The fourth gap of the optical superlattice −5 cos 2x + 3 cos 6x + 8 cos 8x

An atom on the infinite line has H = −d²/dx² + V with V = −5 cos 2x + 3 cos 6x + 8 cos 8x, of period π, in recoil units. Bound the gap between bands 4 and 5.

Bounds are rounded outwards (lower ones down, upper ones up). Percentages, and bounds on the gap for this V, come from the printed numbers.

V is even, so by Floquet theory gap n lies between the levels aₙ and bₙ that grow out of cos nx and sin nx. Here they are a₄ and b₄, of period π. Subdividing the period proves V ≥ v = −13.7, against −16 from the amplitudes alone.

a₄ is the third level among 1, cos 2x, cos 4x, …, where
V × 1 = −5 cos 2x + 3 cos 6x + 8 cos 8x
V cos 2x = −2.5 − cos 4x + 4 cos 6x + 1.5 cos 8x + 4 cos 10x
V cos 4x = −cos 2x + 4 cos 4x − 2.5 cos 6x + 1.5 cos 10x + 4 cos 12x
V cos 6x = 1.5 + 4 cos 2x − 2.5 cos 4x − 2.5 cos 8x + 1.5 cos 12x + 4 cos 14x
Twice the mean of f(H − E)g, for f and g up to cos 6x, is the matrix

  [−2E, −5, 0, 3]
  [−5, 4 − E, −1, 4]
  [0, −1, 20 − E, −2.5]
  [3, 4, −2.5, 36 − E]

At E = 19.64 its pivots in Gaussian elimination (exact in sign) are −39.3, −15.0, 0.427 and −0.150. As three are negative, min–max gives a₄ < 19.64. On the omitted waves H − E ≥ q² + v − E, where q ≥ 8 is the wave number. So the Schur complement is at least the matrix minus Σ uuᵀ/(q² + v − E), with u each wave's column of couplings. For the lower bound take E = 19.44:

omitted | u | denominator
cos 8x | (8, 1.5, 0, −2.5) | 64 − 13.7 − 19.44 = 30.86
cos 10x | (0, 4, 1.5, 0) | 100 − 13.7 − 19.44 = 66.86
cos 12x | (0, 0, 4, 1.5) | 144 − 13.7 − 19.44 = 110.86
cos 14x | (0, 0, 0, 4) | 196 − 13.7 − 19.44 = 162.86

The entries that change are
(1, 1): −38.88 − 64/30.86 ≈ −40.9539
(1, 2): −5 − 12/30.86 ≈ −5.3889
(1, 4): 3 + 20/30.86 ≈ 3.6481
(2, 2): −15.44 − 2.25/30.86 − 16/66.86 ≈ −15.7522
(2, 3): −1 − 6/66.86 ≈ −1.0897
(2, 4): 4 + 3.75/30.86 ≈ 4.1215
(3, 3): 0.56 − 2.25/66.86 − 16/110.86 ≈ 0.3820
(3, 4): −2.5 − 6/110.86 ≈ −2.5541
(4, 4): 16.56 − 6.25/30.86 − 2.25/110.86 − 16/162.86 ≈ 16.2389

The pivots become −41.0, −15.0, 0.461 and 0.219. As only two are negative, a₄ ≥ 19.44.

b₄ is the second level among sin 2x, sin 4x, sin 6x, …, where
V sin 2x = −4 sin 4x − 4 sin 6x + 1.5 sin 8x + 4 sin 10x
V sin 4x = −4 sin 2x − 4 sin 4x − 2.5 sin 6x + 1.5 sin 10x + 4 sin 12x
V sin 6x = −4 sin 2x − 2.5 sin 4x − 2.5 sin 8x + 1.5 sin 12x + 4 sin 14x
V sin 8x = 1.5 sin 2x − 2.5 sin 6x − 2.5 sin 10x + 1.5 sin 14x + 4 sin 16x
Up to sin 8x the matrix is

  [4 − E, −4, −4, 1.5]
  [−4, 12 − E, −2.5, 0]
  [−4, −2.5, 36 − E, −2.5]
  [1.5, 0, −2.5, 64 − E]

At E = 13.63 its pivots are −9.63, 0.0315, 1.69 and −192. As two are negative, b₄ < 13.63. For the lower bound take E = 13.5:

omitted | u | denominator
sin 10x | (4, 1.5, 0, −2.5) | 100 − 13.7 − 13.5 = 72.8
sin 12x | (0, 4, 1.5, 0) | 144 − 13.7 − 13.5 = 116.8
sin 14x | (0, 0, 4, 1.5) | 196 − 13.7 − 13.5 = 168.8
sin 16x | (0, 0, 0, 4) | 256 − 13.7 − 13.5 = 228.8

The entries that change are
(1, 1): −9.5 − 16/72.8 ≈ −9.71978
(1, 2): −4 − 6/72.8 ≈ −4.08242
(1, 4): 1.5 + 10/72.8 ≈ 1.63736
(2, 2): −1.5 − 2.25/72.8 − 16/116.8 ≈ −1.66789
(2, 3): −2.5 − 6/116.8 ≈ −2.55137
(2, 4): 0 + 3.75/72.8 ≈ 0.05151
(3, 3): 22.5 − 2.25/116.8 − 16/168.8 ≈ 22.38595
(3, 4): −2.5 − 6/168.8 ≈ −2.53555
(4, 4): 50.5 − 6.25/72.8 − 2.25/168.8 − 16/228.8 ≈ 50.33089

The pivots become −9.72, 0.0468, 7.80 and 12.9. As only one is negative, b₄ ≥ 13.5.

So 5.81 ≤ a₄ − b₄ ≤ 6.14. With other numbers of waves in each sector:

waves | b₄ | a₄ | uncertainty/gap | time
3 | [13.50, 13.64] | [18.3, 20.1] | 33% | 3 ms
4 | [13.50, 13.63] | [19.44, 19.64] | 5.5% | 2 ms
5 | [13.50, 13.63] | [19.44, 19.64] | 5.5% | 2 ms
6 | [13.51597, 13.51635] | [19.44, 19.62] | 3.0% | 2 ms
7 | [13.515996, 13.516053] | [19.4652, 19.4687] | 0.060% | 2 ms
8 | [13.515997, 13.516038] | [19.46550, 19.46562] | 0.0027% | 2 ms
9 | [13.515997, 13.516034] | [19.46550, 19.46562] | 0.0026% | 2 ms
10 | [13.51599869, 13.51599879] | [19.465505, 19.465563] | 0.00098% | 80 ms

The gap therefore lies in [5.94950621, 5.94956431]. Against a₄ ≈ 19.4655, the upper bound from four waves, 19.6365, is 0.1710 too high and the lower one, 19.4456, is 0.0199 too low. Using the smallest denominator throughout would leave it 0.4635 too low. Aronszajn's projection of V − v on the same waves leaves it 0.0166 too low.

Perturbatively, a₄ − b₄ is about twice the amplitude for scattering from wave number −4 to 4. Keeping only forward steps:
−4 → −2 → 0 → 2 → 4: (−2.5)×(−2.5)×(−2.5)×(−2.5)/(12×16×12) ≈ 0.0170
−4 → −2 → 4: (−2.5)×1.5/12 ≈ −0.313
−4 → 2 → 4: 1.5×(−2.5)/12 ≈ −0.313
−4 → 4: 4
Twice their sum is about 6.78, which is 1.14 times the true value.

Changing one amplitude:

amplitude of cos 8x | a₄ − b₄
−8 | [−8.24, −8.23]
0 | [−1.11, −1.10]
4 | [2.42, 2.43]
8 | [5.94, 5.95]
16 | [12.9, 13.0]
24 | [20.0, 20.1]

The change of sign proves that gap 4 closes for some amplitude between 0 and 4.